A stack of five layers of electrons and holes

Fermions with the Coulomb interaction fill parallel planes, each with density 1/(πr_s²) and a neutralizing background in that plane, with no tunnelling. In Hartree units, we bound the ground-state energy per particle, ε, for d = 1.5, 5 and 8.

Layer | Height z | Charge | r_s | Flavours | Principal masses
1 | 0 | −1 | 4 | 2 | 1
2 | d | −1 | 6 | 2 | 1, 2
3 | 2d | 1 | 4 | 1 | 1, 5
4 | 3d | −1 | 8 | 4 | 0.5
5 | 5d | 1 | 5 | 2 | 1

Bounds on ε are rounded outwards (lower ones down, upper ones up). Gaps and the trial's gain come from the printed numbers.

A layer with ν flavours has kinetic energy at least t = 1/(ν m r_s²), and its Fermi sea has the exchange energy −8/(3π√ν r_s), with m the masses' geometric mean and exchange reduced by the ellipse. From above, each layer is independently a sea, a polarized sea or a crystal (a polarized determinant of Gaussians on a triangular lattice). Let x be its share of the particles.

Layer | Share x | t | Exchange | Best state | Kinetic | Potential
1 | 900/3001 | 0.0312 | −0.150 | crystal | 0.0787 | −0.2292
2 | 400/3001 | 0.00982 | −0.0993 | crystal | 0.0299 | −0.1572
3 | 900/3001 | 0.0280 | −0.204 | crystal | 0.0476 | −0.2296
4 | 225/3001 | 0.00781 | −0.0531 | crystal | 0.0394 | −0.1146
5 | 576/3001 | 0.0200 | −0.120 | crystal | 0.0504 | −0.1833
So Σxt = 0.0235 and ε ≤ −0.147.

From below (Onsager, Lieb–Narnhofer), smear each charge of layer i, and its background, over a ball of radius Rᵢ, and let zᵢⱼ be the layers' distances. By Newton's theorem that can only lower repulsion, and leaves attraction alone if Rᵢ + Rⱼ ≤ zᵢⱼ. The smeared energy is positive, once the self-energies 3x/(5R) are added. A sheet's potential is −2πn|z|, so unsmearing the backgrounds costs xᵢ⟨|zᵢⱼ + h − h′| − zᵢⱼ⟩/r_s,j² for each ordered pair of layers, h and h′ being heights in their balls. Within a layer that's 18xR/(35r_s²). For hollow shells 3/5 and 18/35 become 1/2 and 2/3.

d = 1.5 | 1 | 2 | 3 | 4 | 5
R | 2.19 | 0.69 | 0.81 | 0.69 | 2.31
R/r_s | 0.55 | 0.12 | 0.20 | 0.086 | 0.46
self-energy | 0.0822 | 0.1159 | 0.2221 | 0.0652 | 0.0499
own background | 0.0211 | 0.0013 | 0.0078 | 0.0004 | 0.0091
Opposite charges about touch for 1–3 (2.19 + 0.81 ≤ 3), 2–3 (0.69 + 0.81 ≤ 1.5), 3–4 (0.81 + 0.69 ≤ 1.5) and 4–5 (0.69 + 2.31 ≤ 3). The overlap 1–2 (2.19 + 0.69 > 1.5) costs 0.0008. So ε ≥ 0.0235 − 0.5353 − 0.0397 − 0.0008, which certifies −0.553.

d = 5 | 1 | 2 | 3 | 4 | 5
R | 4.3 | 2.5 | 2.5 | 2.5 | 5.4
R/r_s | 1.1 | 0.42 | 0.63 | 0.31 | 1.1
self-energy | 0.0418 | 0.0320 | 0.0720 | 0.0180 | 0.0213
own background | 0.0415 | 0.0048 | 0.0241 | 0.0015 | 0.0213
Opposite charges about touch for 2–3 (2.5 + 2.5 ≤ 5) and 3–4 (2.5 + 2.5 ≤ 5). The overlap 1–2 costs less than 0.0001. So ε ≥ 0.0235 − 0.1851 − 0.0932 − 0.0001, which certifies −0.255.

d = 8 | 1 | 2 | 3 | 4 | 5
R | 4.3 | 4.4 | 3.6 | 4.4 | 5.4
R/r_s | 1.1 | 0.73 | 0.90 | 0.55 | 1.1
self-energy | 0.0418 | 0.0182 | 0.0500 | 0.0102 | 0.0213
own background | 0.0415 | 0.0084 | 0.0347 | 0.0027 | 0.0213
Opposite charges about touch for 2–3 (4.4 + 3.6 ≤ 8) and 3–4 (3.6 + 4.4 ≤ 8). The overlap 1–2 costs less than 0.0001. So ε ≥ 0.0235 − 0.1415 − 0.1086 − 0.0001, which certifies −0.227.

ε ≥ | d = 1.5 | d = 5 | d = 8
equal shells | −0.669 (R = 0.75) | −0.260 (R = 2.5) | −0.235 (R = 3.9)
unequal shells | −0.477 | −0.249 | −0.232
unequal balls | −0.553 | −0.255 | −0.227
best gap/0.171, the trial's gain over Σxt | 193% | 60% | 47%